A two-dimensional donor in a magnetic field and a parabolic dot, with a flux line: moment bounds

In effective atomic units H = ½(p + A)² + (9/32)r² − 1/r in the continuum plane, with A_φ = r + 0.5/r and no spin. Enclose E, the lowest level that goes as e^(imφ) with m = 0 and vanishes at the origin.

Bounds are rounded outwards (lower ones down, upper ones up). Gaps and percentages come from the printed numbers.

The radial potential is 0.125/r² − 1/r + 0.5 + 0.78125r². Without the charge, the lowest radial function is g = r^(1/2) exp(−0.625r²), at 2.375. Write E = 2.375 − b. Then b > 0, and dropping the r² term gives b ≤ 2.375.

The true radial function ψ is positive, so μⱼ = ∫rʲgψ dr are moments of a positive measure. Testing the equation against rʲg gives (b + 1.25j)μⱼ₊₁ = μⱼ + ½j(j + 1)μⱼ₋₁. From μ₀ = 1,
  μ₁ = 1/b
  μ₂ = (μ₁ + μ₀)/(b + 1.25) = (4 + 4b)/[b(5 + 4b)]
  μ₃ = (μ₂ + 3μ₁)/(b + 2.5) = (38 + 32b)/[b(5 + 4b)(5 + 2b)]
  μ₄ = (μ₃ + 6μ₂)/(b + 3.75) = (632 + 800b + 192b²)/[b(5 + 4b)(5 + 2b)(15 + 4b)]
  μ₅ = (μ₄ + 10μ₃)/(b + 5) = (6332 + 7120b + 1472b²)/[b(5 + 4b)(5 + 2b)(15 + 4b)(5 + b)]
  μ₆ = (μ₅ + 15μ₄)/(b + 6.25) = (214928 + 306400b + 111488b² + 11520b³)/[b(5 + 4b)(5 + 2b)(15 + 4b)(5 + b)(25 + 4b)]

So every Hankel determinant of the moments is positive. Each is cleared of positive factors here, and solved within the interval left so far.
  μ₀μ₂ − μ₁²: −5 + 4b² > 0, so b ≥ 1.1180.
  μ₁μ₃ − μ₂²: 55 + 60b − 8b² − 16b³ > 0, so b ≤ 2.0867.
  3×3, from μ₀ to μ₄: 2750 − 5875b − 21200b² − 10800b³ + 7680b⁴ + 7104b⁵ + 1280b⁶ > 0, so b ≥ 1.3947.
  3×3, from μ₁ to μ₅: 1578500 + 4924375b + 5167800b² + 1066000b³ − 1815840b⁴ − 1403904b⁵ − 375808b⁶ − 34816b⁷ > 0, so b ≤ 1.4896.
  4×4, from μ₀ to μ₆: 13478500000 + 54660000000b + 73797303125b² + 9829550000b³ − 74099350000b⁴ − 76563216000b⁵ − 20257088000b⁶ + 15497600000b⁷ + 15345740800b⁸ + 5942476800b⁹ + 1227251712b¹⁰ + 132710400b¹¹ + 5898240b¹² > 0, so b ≥ 1.4430.

To illustrate, take b a little off the final result. At b = 1.43, μ₁ to μ₆ are 0.699301, 0.634067, 0.695158, 0.868641, 1.21621 and 1.85493, and the matrix from μ₀ has pivots 1.00, 0.145, 0.0296 and −0.057. At b = 1.46, μ₁ to μ₇ are 0.684932, 0.621746, 0.675894, 0.845752, 1.17720, 1.79812 and 2.95974, and the matrix from μ₁ has pivots 0.685, 0.112, 0.0266 and −0.049. So both are excluded.

Exact root isolation continues this, with abs(b) taken at the last upper bound:
last moment | degree in b | b ≥ | b ≤ | gap/abs(b) | seconds
μ₂ | 2 | 1.1 | 2.4 | 0.90 | <0.001
μ₃ | 3 | 1.11 | 2.09 | 0.68 | <0.001
μ₄ | 6 | 1.39 | 2.09 | 0.48 | 0.002
μ₅ | 7 | 1.394 | 1.490 | 0.066 | 0.003
μ₆ | 12 | 1.443 | 1.490 | 0.032 | 0.005
μ₇ | 14 | 1.4430 | 1.4527 | 0.0067 | 0.008
μ₈ | 20 | 1.4487 | 1.4527 | 0.0028 | 0.01
μ₉ | 22 | 1.44871 | 1.44961 | 6.2e-4 | 0.02
μ₁₀ | 30 | 1.44927 | 1.44961 | 2.3e-4 | 0.04
μ₁₁ | 33 | 1.449278 | 1.449356 | 5.4e-5 | 0.05
μ₁₂ | 42 | 1.449328 | 1.449356 | 1.9e-5 | 0.1
μ₁₃ | 45 | 1.4493286 | 1.4493352 | 4.6e-6 | 0.1
μ₁₄ | 56 | 1.4493330 | 1.4493352 | 1.5e-6 | 0.2
So 0.9256648 ≤ E ≤ 0.9256670. First-order theory gives b ≈ √1.25·Γ(1)/Γ(3/2) ≈ 1.262, which understates the binding by 13%.